Bottom of the lowest band, from local energies, in a square lattice with plane group p4mm

A particle in the infinite continuum has H = −∇² + V, where

V = −0.5 C₁ + 0.6 C₂ + 0.3 C₃ − 0.2 C₄
C₁ = cos x + cos y
C₂ = cos x cos y
C₃ = cos 2x + cos 2y
C₄ = cos 2x cos 2y

Lengths are in units of a/2π and energies of (2πħ/a)²/2m, for a square of side a. Reciprocal vectors G = (h, j) have integer entries, and |G|² = h² + j². Bound the least energy E₀, which is measured from V's mean.

Bounds are rounded outwards (lower ones down, upper ones up). Percentages come from the printed numbers.

Term by term V ≥ −(0.5×2 + 0.6×1 + 0.3×2 + 0.2×1) = −2.4, and subdividing the cell proves V ≥ v = −0.898. To improve on E₀ ≥ −0.898, write H = (∇ + ∇S)†·(∇ + ∇S) + ε, with S real and periodic. Here ε = V + ∇²S − |∇S|² is the local energy of exp(−S). The first term is nonnegative and annihilates exp(−S), so min ε ≤ E₀ ≤ max ε (Barta).

Build S from C₁, C₂, C₃ and C₄. Each symmetrized wave C below has −∇²C = tC, so its coefficient in ∇Cᵢ·∇Cⱼ is that in CᵢCⱼ times (tᵢ + tⱼ − t)/2.

wave | t | size at most
C₁ | 1 | 2
C₂ | 2 | 1
C₃ | 4 | 2
C₄ | 8 | 1
C₅ = cos 2x cos y + cos x cos 2y | 5 | 2
C₆ = cos 3x + cos 3y | 9 | 2
C₇ = cos 3x cos y + cos x cos 3y | 10 | 2
C₈ = cos 3x cos 2y + cos 2x cos 3y | 13 | 2
C₉ = cos 4x + cos 4y | 16 | 2
C₁₀ = cos 3x cos 3y | 18 | 1
C₁₁ = cos 4x cos 2y + cos 2x cos 4y | 20 | 2
C₁₂ = cos 4x cos 4y | 32 | 1

C₁² = 1 + 2 C₂ + (1/2) C₃, so |∇C₁|² = 1 − (1/2) C₃
C₁C₂ = (1/2) C₁ + (1/2) C₅, so ∇C₁·∇C₂ = (1/2) C₁ − (1/2) C₅
C₁C₃ = (1/2) C₁ + C₅ + (1/2) C₆, so ∇C₁·∇C₃ = C₁ − C₆
C₁C₄ = (1/2) C₅ + (1/2) C₈, so ∇C₁·∇C₄ = C₅ − C₈
C₂² = 1/4 + (1/4) C₃ + (1/4) C₄, so |∇C₂|² = 1/2 − (1/2) C₄
C₂C₃ = C₂ + (1/2) C₇, so ∇C₂·∇C₃ = 2 C₂ − C₇
C₂C₄ = (1/4) C₂ + (1/4) C₇ + (1/4) C₁₀, so ∇C₂·∇C₄ = C₂ − C₁₀
C₃² = 1 + 2 C₄ + (1/2) C₉, so |∇C₃|² = 4 − 2 C₉
C₃C₄ = (1/2) C₃ + (1/2) C₁₁, so ∇C₃·∇C₄ = 2 C₃ − 2 C₁₁
C₄² = 1/4 + (1/4) C₉ + (1/4) C₁₂, so |∇C₄|² = 2 − 2 C₁₂

For S = s₁C₁ + s₂C₂ + s₃C₃ + s₄C₄, ε has mean −s₁² − 0.5 s₂² − 4 s₃² − 2 s₄², and its terms include C₁ times −0.5 − s₁ − s₁s₂ − 2 s₁s₃, C₂ times 0.6 − 2 s₂ − 4 s₂s₃ − 2 s₂s₄, C₃ times 0.3 − 4 s₃ + 0.5 s₁² − 4 s₃s₄ and C₄ times −0.2 − 8 s₄ + 0.5 s₂².

The coefficients −0.5, 0.3, 0.075 and −0.025 would make ∇²S cancel V. Tuned for a term-by-term estimate, S = −0.34 C₁ + 0.26 C₂ + 0.091 C₃ − 0.021 C₄ gives
ε = −0.183406 − 0.00972 C₁ − 0.00372 C₂ + 0.001444 C₃ + 0.0018 C₄ − 0.10268 C₅ − 0.06188 C₆ + 0.04732 C₇ + 0.01428 C₈ + 0.016562 C₉ − 0.01092 C₁₀ − 0.007644 C₁₁ + 0.000882 C₁₂.
The waves add up to at most 0.5404 in size, so E₀ ≥ −0.724.

Tuned for the true minimum, S = −0.27 C₁ + 0.19 C₂ + 0.07 C₃ − 0.023 C₄ gives
ε = −0.111608 − 0.1409 C₁ + 0.17554 C₂ + 0.06289 C₃ + 0.00205 C₄ − 0.06372 C₅ − 0.0378 C₆ + 0.0266 C₇ + 0.01242 C₈ + 0.0098 C₉ − 0.00874 C₁₀ − 0.00644 C₁₁ + 0.001058 C₁₂.
At (0, π/2), ε ≈ −0.220, and subdivision proves −0.231 ≤ ε ≤ 0.71 everywhere.

Since min ε is concave in S, it can be maximized numerically, and then proved by subdivision. The listed waves join S in order of their terms' sizes in the last ε above. The shortfall is measured from the upper end of −0.17938602 ≤ E₀ ≤ −0.17938601, which Ritz's method and a Schur complement give in 493 fully symmetric functions (the ground state is positive, so it has that symmetry).

waves in S | rounded coefficients of C₁, C₂, C₃, C₄ | E₀ ≥ | relative shortfall | time
C₁, C₂, C₃ and C₄ | −0.27, 0.19, 0.069, −0.023 | −0.228 | 27% | 50 ms
+ C₅, C₆ | −0.29, 0.19, 0.074, −0.027 | −0.211 | 18% | 65 ms
+ C₇, C₈, C₉ | −0.33, 0.24, 0.084, −0.018 | −0.192 | 7.0% | 85 ms
+ C₁₀, C₁₁, C₁₂ | −0.33, 0.23, 0.083, −0.024 | −0.1853 | 3.3% | 0.3 s
+ 12 more from the previous row's ε | −0.34, 0.25, 0.087, −0.020 | −0.17982 | 0.24% | 0.8 s
+ 24 more from the previous row's ε | −0.34, 0.25, 0.087, −0.020 | −0.1793889 | 0.0016% | 4.0 s

The dual of the first row minimizes the energy over densities subject only to the uncertainty relation ⟨−∇²⟩ ≥ (1/4) ⟨C₁⟩²/⟨1 − (1/2) C₃⟩ and those for other mixtures of C₁, C₂, C₃ and C₄. These means are uncertified:

mean of | relaxed density | ground state
C₁ | 0.52 | 0.48
C₂ | −0.010 | −0.022
C₃ | −0.18 | −0.07
C₄ | 0.017 | 0.011
−∇² | 0.098 | 0.098

Second-order perturbation theory gives −0.5²×1/1 − 0.6²×(1/4)/2 − 0.3²×1/4 − 0.2²×(1/4)/8 ≈ −0.3188, which is provably too low, by about 78% of |E₀|.